Binary alloy on the hcp lattice, with V₁, V₁′, V₂, V₃ and V₄′

The infinite hcp lattice consists of the integer points (x, y, z) with x − y ≡ 0 mod 3 for even z and x − y ≡ 1 mod 3 for odd z, with metric R² = x² + xy + y² + 2z². Each site has an occupation n = 0 or 1, and H = Σ V nᵢnⱼ, counting each pair once, with couplings labelled by symmetry class. A solute atom has n = 1, and a host atom n = 0.

class | R² | example | pairs per site
1 | 3 | (0,0,0) to (1,1,0), Δz = 0 | 3
1′ | 3 | (0,0,0) to (1,0,1), Δz = ±1 | 3
2 | 6 | (0,0,0) to (0,2,1) | 3
3 | 8 | (0,0,0) to (0,0,2) | 1
4′ | 9 | (0,0,0) to (3,0,0), Δz = 0 | 3

Bound the least energy per site E₀ at each concentration θ from 0 to 1/2, for (V₁, V₁′, V₂, V₃, V₄′) = (3, −1, 1, 1, 1), (6, −5, 3, 2, 5), (8, 5, 1, 6, −4), (10, 6, 3, −4, 7), (3, 1, 1, −1, 1), (10, 5, 5, −3, −3), (6, 5, 2, 2, −2), (5, −4, 3, −3, 1) and (10, 5, −4, 2, −3).

With spatial averages θ = ⟨n⟩ and P = ⟨nᵢnⱼ⟩, the energy per site is E = 3V₁P₁ + 3V₁′P₁′ + 3V₂P₂ + V₃P₃ + 3V₄′P₄′. An inequality that holds in every state of a small cluster can be averaged over all the cluster's symmetry images. That makes it a linear constraint on these moments in any configuration, periodic or not. Below, a, b, c, … are the values on a cluster's sites, in order, and brackets give the classes of their pairs. Coexisting domains of two structures attain the chord between their points (θ, E). Kanamori's method proves a chord to be E₀ by writing E minus the chord as a sum of nonnegative terms.

For (3, −1, 1, 1, 1), E = 9P₁ − 3P₁′ + 3P₂ + P₃ + 3P₄′. A search of periodic cells suggests these structures, with moments (θ, P₁, P₁′, P₂, P₃, P₄′):
I: the pure host; (0, 0, 0, 0, 0, 0); E = 0
II: solute atoms only at (0,0,0), (1,0,1), with periods (1,1,2), (1,1,−2), (−2,4,0) (8-site cell, space group C2/c); (1/4, 0, 1/12, 0, 0, 0); E = −1/4
III: solute atoms only at (2,1,−1), (0,0,0), (1,1,0), (1,0,1), (0,3,2), (0,2,3), (1,3,3), (3,0,4), with periods (2,2,0), (−2,4,0), (0,0,6) (24-site cell, space group Cmce); (1/3, 1/18, 5/36, 0, 0, 1/18); E = 1/4
IV: solute atoms only where x + y + z ≡ 0 mod 2 (4-site cell, space group Pmmn); (1/2, 1/6, 1/3, 0, 1/2, 1/6); E = 3/2

On the triangular bipyramid a (1,0,−1), b (2,−1,0), c (0,0,0), d (1,1,0), e (1,0,1) [bc, bd, cd in class 1; ab, ac, ad, be, ce, de in 1′; ae in 3], the integer N = b+c+d−a−e has ⟨N⟩ = θ and ⟨N²⟩ = 5θ + 6P₁ − 12P₁′ + 2P₃, so N(N−1) ≥ 0 gives L₁ = 2θ + 3P₁ − 6P₁′ + P₃ ≥ 0.
Chord I–II is exact, as E + θ = (1/2)L₁ + (15/2)P₁ + 3P₂ + (1/2)P₃ + 3P₄′ ≥ 0.
On the centred triangle a (0,0,0), b (3,0,0), c (1,1,0), d (0,3,0) [ac, bc, cd in 1; ab, ad, bd in 4′], N = a+b+c+d has ⟨N⟩ = 4θ and ⟨N²⟩ = 4θ + 6P₁ + 6P₄′, so (N−1)(N−2) ≥ 0 gives L₂ = 1 − 4θ + 3P₁ + 3P₄′ ≥ 0.
On the rhombus a (2,−1,0), b (0,0,0), c (3,0,0), d (1,1,0) [ab, ac, ad, bd, cd in 1; bc in 4′], N = a+b+c+d has ⟨N⟩ = 4θ and ⟨N²⟩ = 4θ + 10P₁ + 2P₄′, so (N−1)(N−2) ≥ 0 gives L₃ = 1 − 4θ + 5P₁ + P₄′ ≥ 0.
Chord II–III is exact, as E − (6θ − 7/4) = (1/2)L₁ + (5/8)L₂ + (9/8)L₃ + 3P₂ + (1/2)P₃ ≥ 0.
On (0,0,0), (0,2,1), (0,0,2) [ab, bc in 2; ac in 3], (a+b+c−1)(a+b+c−2) ≥ 0 gives L₄ = 1 − 3θ + 2P₂ + P₃ ≥ 0.
Chord III–IV is exact, as E − ((15/2)θ − 9/4) = (1/2)L₁ + (5/8)L₂ + (9/8)L₃ + (1/2)L₄ + 2P₂ ≥ 0.

The formation energies E − 13θ are −7/2 (II), −49/12 (III) and −5 (IV). A linear program at fixed θ also bounds E₀, starting from the range that the one-site moment leaves each term alone (Fréchet's inequalities). The table gives its bound at the θ of II, III and IV as larger clusters are admitted, and the worst gap there, relative to the 7/4 by which IV beats a random arrangement with the same θ, which has E = 13/4.

θ | 1/4 | 1/3 | 1/2 | gap
each term alone (Fréchet) | −3/4 | −1 | −3/2 | 171%
plus L on ≤ 3 sites | −3/4 | −1 | −1 | 143%
plus L on ≤ 4 sites | −3/4 | −1/3 | 1 | 33%
plus L on ≤ 5 sites | −1/4 | 1/4 | 3/2 | 0

For (6, −5, 3, 2, 5), E = 18P₁ − 15P₁′ + 9P₂ + 2P₃ + 15P₄′. The candidates are:
I: θ = 0, E = 0
II: θ = 1/4, E = −5/4
V: solute atoms only where x − y ≡ 0, 1 mod 9 (6-site cell, space group Cmcm); (1/3, 1/9, 2/9, 0, 1/3, 0); E = −2/3
IV: θ = 1/2, E = 3/2

On the regular tetrahedron a (2,−1,0), b (0,0,0), c (1,1,0), d (1,0,1) [ab, ac, bc in 1; ad, bd, cd in 1′], N = a+b+c−d has ⟨N⟩ = 2θ and ⟨N²⟩ = 4θ + 6P₁ − 6P₁′, so N(N−1) ≥ 0 gives L₅ = θ + 3P₁ − 3P₁′ ≥ 0.
Chord I–II is exact, as E + 5θ = 2L₁ + L₅ + 9P₁ + 9P₂ + 15P₄′ ≥ 0.
Chord II–V is exact, as E − (7θ − 3) = 2L₁ + 3L₂ + L₅ + 9P₂ + 6P₄′ ≥ 0.
On (0,0,0), (3,0,0), (0,3,0) [all pairs in class 4′], (a+b+c−1)(a+b+c−2) ≥ 0 gives L₆ = 1 − 3θ + 3P₄′ ≥ 0.
Chord V–IV is exact, as E − (13θ − 5) = 2L₁ + 3L₂ + L₅ + 2L₆ + 9P₂ ≥ 0.
The formation energies E − 29θ are −17/2 (II), −31/3 (V) and −13 (IV). At θ = 1/2 the linear program's bound, with Fréchet's inequalities always kept, drops from 3/2 to 3/4 without L₆. No other single L matters there.

For (8, 5, 1, 6, −4), E = 24P₁ + 15P₁′ + 3P₂ + 6P₃ − 12P₄′. The candidates are:
I: θ = 0, E = 0
VI: solute atoms only where 2x − z ≡ 1 mod 6 (6-site cell, space group R32); (1/6, 0, 0, 0, 0, 1/6); E = −2
VII: solute atoms only where x + z ≡ 0 mod 3 (6-site cell, space group C2/c); (1/3, 0, 1/9, 1/9, 0, 1/3); E = −2
VIII: solute atoms only where 3x + z ≡ 0, 1, 4, 5 mod 9 (18-site cell, space group C2/c); (4/9, 1/9, 5/27, 5/27, 0, 4/9); E = 2/3
IX: solute atoms only where 4x + 3z ≡ 0, 1, 2, 3, 4, 5 mod 12 (12-site cell, space group C2/m); (1/2, 1/6, 1/4, 1/4, 0, 1/2); E = 5/2

On (0,0,0), (3,0,0) [in class 4′], L₇ = ⟨a(1−b)⟩ = θ − P₄′ ≥ 0.
Chord I–VI is exact, as E + 12θ = 12L₇ + 24P₁ + 15P₁′ + 3P₂ + 6P₃ ≥ 0.
On (0,0,0), (3,0,0), (1,0,1) [ac in 1′; bc in 2; ab in 4′], (a−b+c)(a−b+c−1) ≥ 0 gives L₈ = θ + P₁′ − P₂ − P₄′ ≥ 0.
On the regular octahedron a (0,0,0), b (1,1,0), c (−1,2,0), d (1,0,1), e (−1,1,1), f (0,2,1) [ab, ac, bc, de, df, ef in 1; ad, ae, bd, bf, ce, cf in 1′; af, be, cd in 2], N = a+b+c+d+e+f has ⟨N⟩ = 6θ and ⟨N²⟩ = 6θ + 12P₁ + 12P₁′ + 6P₂, so (N−1)(N−2) ≥ 0 gives L₉ = 1 − 6θ + 6P₁ + 6P₁′ + 3P₂ ≥ 0.
Chord VI–VII is exact, as E + 2 = 9L₇ + 3L₈ + 2L₉ + 12P₁ + 6P₃ ≥ 0.
On (0,0,0), (1,1,0), (−1,2,0) [all pairs in class 1], (a+b+c−1)(a+b+c−2) ≥ 0 gives L₁₀ = 1 − 3θ + 3P₁ ≥ 0.
On the sites of L₉, N = a+b+c+d+e+f has ⟨N⟩ = 6θ and ⟨N²⟩ = 6θ + 12P₁ + 12P₁′ + 6P₂, so (N−2)(N−3) ≥ 0 gives L₁₁ = 1 − 4θ + 2P₁ + 2P₁′ + P₂ ≥ 0.
Chord VII–VIII is exact, as E − (24θ − 10) = 9L₇ + 3L₈ + 4L₁₀ + 6L₁₁ + 6P₃ ≥ 0.
On a (0,0,0), b (1,0,1), c (−1,1,1), d (0,2,1), e (0,0,2) [bc, bd, cd in 1; ab, ac, be, ce in 1′; ad, de in 2; ae in 3], N = a+b+c+d+e has ⟨N⟩ = 5θ and ⟨N²⟩ = 5θ + 6P₁ + 8P₁′ + 4P₂ + 2P₃, so (N−2)(N−3) ≥ 0 gives L₁₂ = 3 − 10θ + 3P₁ + 4P₁′ + 2P₂ + P₃ ≥ 0.
Chord VIII–IX is exact, as E − (33θ − 14) = 9L₇ + 3L₈ + 5L₁₀ + 3L₁₂ + 3P₃ ≥ 0.
The formation energies E − 36θ are −8 (VI), −14 (VII), −46/3 (VIII) and −31/2 (IX). At θ = 1/2 the linear program's bound drops from 5/2 to 11/8 without L₈, 9/4 without L₁₀ and 7/3 without L₁₂. No other single L matters there.

For (10, 6, 3, −4, 7), E = 30P₁ + 18P₁′ + 9P₂ − 4P₃ + 21P₄′. The candidates are:
I: θ = 0, E = 0
X: solute atoms only where 4x − y ≡ 0, 7 mod 18 (12-site cell, space group P2₁/m); (1/6, 0, 0, 0, 1/6, 0); E = −2/3
XI: solute atoms only at (0,0,0), (2,1,1), with periods (0,0,2), (2,2,0), (−2,4,0) (8-site cell, space group Cmcm); (1/4, 0, 1/12, 0, 1/4, 0); E = 1/2
XII: solute atoms only where x − y ≡ 0, 4 mod 9 (6-site cell, space group Cmcm); (1/3, 1/9, 0, 1/9, 1/3, 0); E = 3
IV: θ = 1/2, E = 25/2

On (0,0,0), (0,0,2) [in class 3], L₁₃ = ⟨b(1−a)⟩ = θ − P₃ ≥ 0.
Chord I–X is exact, as E + 4θ = 4L₁₃ + 30P₁ + 18P₁′ + 9P₂ + 21P₄′ ≥ 0.
Chord X–XI is exact, as E − (14θ − 3) = 3L₉ + 4L₁₃ + 12P₁ + 21P₄′ ≥ 0.
Chord XI–XII is exact, as E − (30θ − 7) = 4L₂ + 3L₉ + 4L₁₃ + 9P₄′ ≥ 0.
Chord XII–IV is exact, as E − (57θ − 16) = 4L₂ + 3L₆ + 9L₁₁ + 4L₁₃ ≥ 0.
The formation energies E − 74θ are −13 (X), −18 (XI), −65/3 (XII) and −49/2 (IV). At θ = 1/2 the linear program's bound drops from 25/2 to 11 without L₆ and 11 without L₁₁. No other single L matters there.

For (3, 1, 1, −1, 1), E = 9P₁ + 3P₁′ + 3P₂ − P₃ + 3P₄′. The candidates are:
I: θ = 0, E = 0
X: θ = 1/6, E = −1/6
XI: θ = 1/4, E = 0
XIII: solute atoms only where 4x − y ≡ 0, 1, 7, 12 mod 18 (12-site cell, space group P2₁/m); (1/3, 1/18, 1/9, 0, 1/3, 1/18); E = 2/3
IV: θ = 1/2, E = 5/2

Chord I–X is exact, as E + θ = L₁₃ + 9P₁ + 3P₁′ + 3P₂ + 3P₄′ ≥ 0.
Chord X–XI is exact, as E − (2θ − 1/2) = (1/2)L₉ + L₁₃ + 6P₁ + (3/2)P₂ + 3P₄′ ≥ 0.
Chord XI–XIII is exact, as E − (8θ − 2) = (3/4)L₂ + (3/4)L₃ + (1/2)L₉ + L₁₃ + (3/2)P₂ ≥ 0.
Chord XIII–IV is exact, as E − (11θ − 3) = (3/4)L₂ + (3/4)L₃ + (3/2)L₁₁ + L₁₃ + (3/2)P₂ ≥ 0.
The formation energies E − 17θ are −3 (X), −17/4 (XI), −5 (XIII) and −6 (IV). At θ = 1/2 the linear program's bound drops from 5/2 to 9/4 without L₁₁. No other single L matters there.

For (10, 5, 5, −3, −3), E = 30P₁ + 15P₁′ + 15P₂ − 3P₃ − 9P₄′. The candidates are:
I: θ = 0, E = 0
XIV: solute atoms only where 2x + 3z ≡ 0 mod 6 (6-site cell, space group P-62m); (1/6, 0, 0, 0, 1/6, 1/6); E = −2
XV: solute atoms only where x + y ≡ 0 mod 3 (6-site cell, space group Cmcm); (1/3, 0, 1/9, 1/9, 1/3, 1/3); E = −2/3
XVI: solute atoms only where 2x + 3z ≡ 0, 2, 5 mod 6 (6-site cell, space group Amm2); (1/2, 1/6, 2/9, 2/9, 1/2, 1/2); E = 17/3

Chord I–XIV is exact, as E + 12θ = 9L₇ + 3L₁₃ + 30P₁ + 15P₁′ + 15P₂ ≥ 0.
On the sites of L₈, (b+c−a)(b+c−a−1) ≥ 0 gives L₁₄ = θ − P₁′ + P₂ − P₄′ ≥ 0.
Chord XIV–XV is exact, as E − (8θ − 10/3) = 4L₇ + (10/3)L₉ + 3L₁₃ + 5L₁₄ + 10P₁ ≥ 0.
Chord XV–XVI is exact, as E − (38θ − 40/3) = 4L₇ + (10/3)L₁₀ + 10L₁₁ + 3L₁₃ + 5L₁₄ ≥ 0.
The formation energies E − 48θ are −10 (XIV), −50/3 (XV) and −55/3 (XVI). At θ = 1/2 the linear program's bound drops from 17/3 to 5 without L₁₀, 4 without L₁₁ and 4 without L₁₄. No other single L matters there.

For (6, 5, 2, 2, −2), E = 18P₁ + 15P₁′ + 6P₂ + 2P₃ − 6P₄′. The candidates are:
I: θ = 0, E = 0
VI: θ = 1/6, E = −1
VII: θ = 1/3, E = 1/3
VIII: θ = 4/9, E = 29/9
XVII: solute atoms only where 2x − z ≡ 0, 2, 5 mod 6 (6-site cell, space group C2); (1/2, 1/6, 2/9, 2/9, 1/6, 1/2); E = 5

Chord I–VI is exact, as E + 6θ = 6L₇ + 18P₁ + 15P₁′ + 6P₂ + 2P₃ ≥ 0.
Chord VI–VII is exact, as E − (8θ − 7/3) = 5L₇ + L₈ + (7/3)L₉ + 4P₁ + 2P₃ ≥ 0.
Chord VII–VIII is exact, as E − (26θ − 25/3) = 5L₇ + L₈ + (4/3)L₁₀ + 7L₁₁ + 2P₃ ≥ 0.
Chord VIII–XVII is exact, as E − (32θ − 11) = 5L₇ + L₈ + 2L₁₀ + 3L₁₁ + 2L₁₂ ≥ 0.
The formation energies E − 35θ are −41/6 (VI), −34/3 (VII), −37/3 (VIII) and −25/2 (XVII). At θ = 1/2 the linear program's bound drops from 5 to 55/12 without L₈, 19/4 without L₁₀, 9/2 without L₁₁ and 43/9 without L₁₂. No other single L matters there.

For (5, −4, 3, −3, 1), E = 15P₁ − 12P₁′ + 9P₂ − 3P₃ + 3P₄′. The candidates are:
I: θ = 0, E = 0
XI: θ = 1/4, E = −7/4
IV: θ = 1/2, E = −5/2

Chord I–XI is exact, as E + 7θ = 4L₅ + 3L₁₃ + 3P₁ + 9P₂ + 3P₄′ ≥ 0.
Chord XI–IV is exact, as E − (−3θ − 1) = L₂ + 4L₅ + 3L₁₃ + 9P₂ ≥ 0.
The formation energies E − 12θ are −19/4 (XI) and −17/2 (IV).

For (10, 5, −4, 2, −3), E = 30P₁ + 15P₁′ − 12P₂ + 2P₃ − 9P₄′. The candidates are:
I: θ = 0, E = 0
XVIII: solute atoms only at (0,0,0), (0,2,1), with periods (0,0,2), (2,2,0), (−2,4,0) (8-site cell, D0₁₉ order); (1/4, 0, 0, 1/4, 1/4, 0); E = −5/2
VII: θ = 1/3, E = −8/3
XIX: solute atoms only where x + y ≡ 0 mod 2 (4-site cell, B19 order); (1/2, 1/6, 1/6, 1/2, 1/2, 1/6); E = 1

On a (1,0,−1), b (0,0,0), c (3,0,0), d (1,0,1) [ab, bd in 1′; ac, cd in 2; ad in 3; bc in 4′], N = a+b−c+d has ⟨N⟩ = 2θ and ⟨N²⟩ = 4θ + 4P₁′ − 4P₂ + 2P₃ − 2P₄′, so N(N−1) ≥ 0 gives L₁₅ = θ + 2P₁′ − 2P₂ + P₃ − P₄′ ≥ 0.
Chord I–XVIII is exact, as E + 10θ = 6L₈ + L₁₃ + 3L₁₅ + 30P₁ + 3P₁′ ≥ 0.
On the sites of L₅, N = a+b+c+d has ⟨N⟩ = 4θ and ⟨N²⟩ = 4θ + 6P₁ + 6P₁′, so (N−1)(N−2) ≥ 0 gives L₁₆ = 1 − 4θ + 3P₁ + 3P₁′ ≥ 0.
Chord XVIII–VII is exact, as E − (−2θ − 2) = L₃ + 8L₈ + 2L₁₅ + L₁₆ + 22P₁ ≥ 0.
On a (1,0,−1), b (1,−2,0), c (2,−1,0), d (0,0,0), e (3,0,0), f (1,1,0), g (−1,2,0), k (1,0,1), add these lines, whose means follow the arrows:
  b + e + g − (c + d + f) → 0
  cd + cf + df → 3P₁
  ac + ad + af + ck + dk + fk → 6P₁′
  −(ab + ae + ag + bk + ek + gk) → −6P₂
  2ak → 2P₃
  −(bf + cg + de) → −3P₄′
Over 2⁸ states the least sum is −1, so L₁₇ = 1 + 3P₁ + 6P₁′ − 6P₂ + 2P₃ − 3P₄′ ≥ 0.
Chord VII–XIX is exact, as E − (22θ − 10) = 6L₈ + 8L₁₀ + L₁₆ + L₁₇ ≥ 0.
The formation energies E − 26θ are −9 (XVIII), −34/3 (VII) and −12 (XIX). At θ = 1/3 the linear program's bound drops from −8/3 to −10/3 without L₈. No other single L matters there.

The searches whose results were kept took 0.2 s, with candidate clusters and inequalities already listed.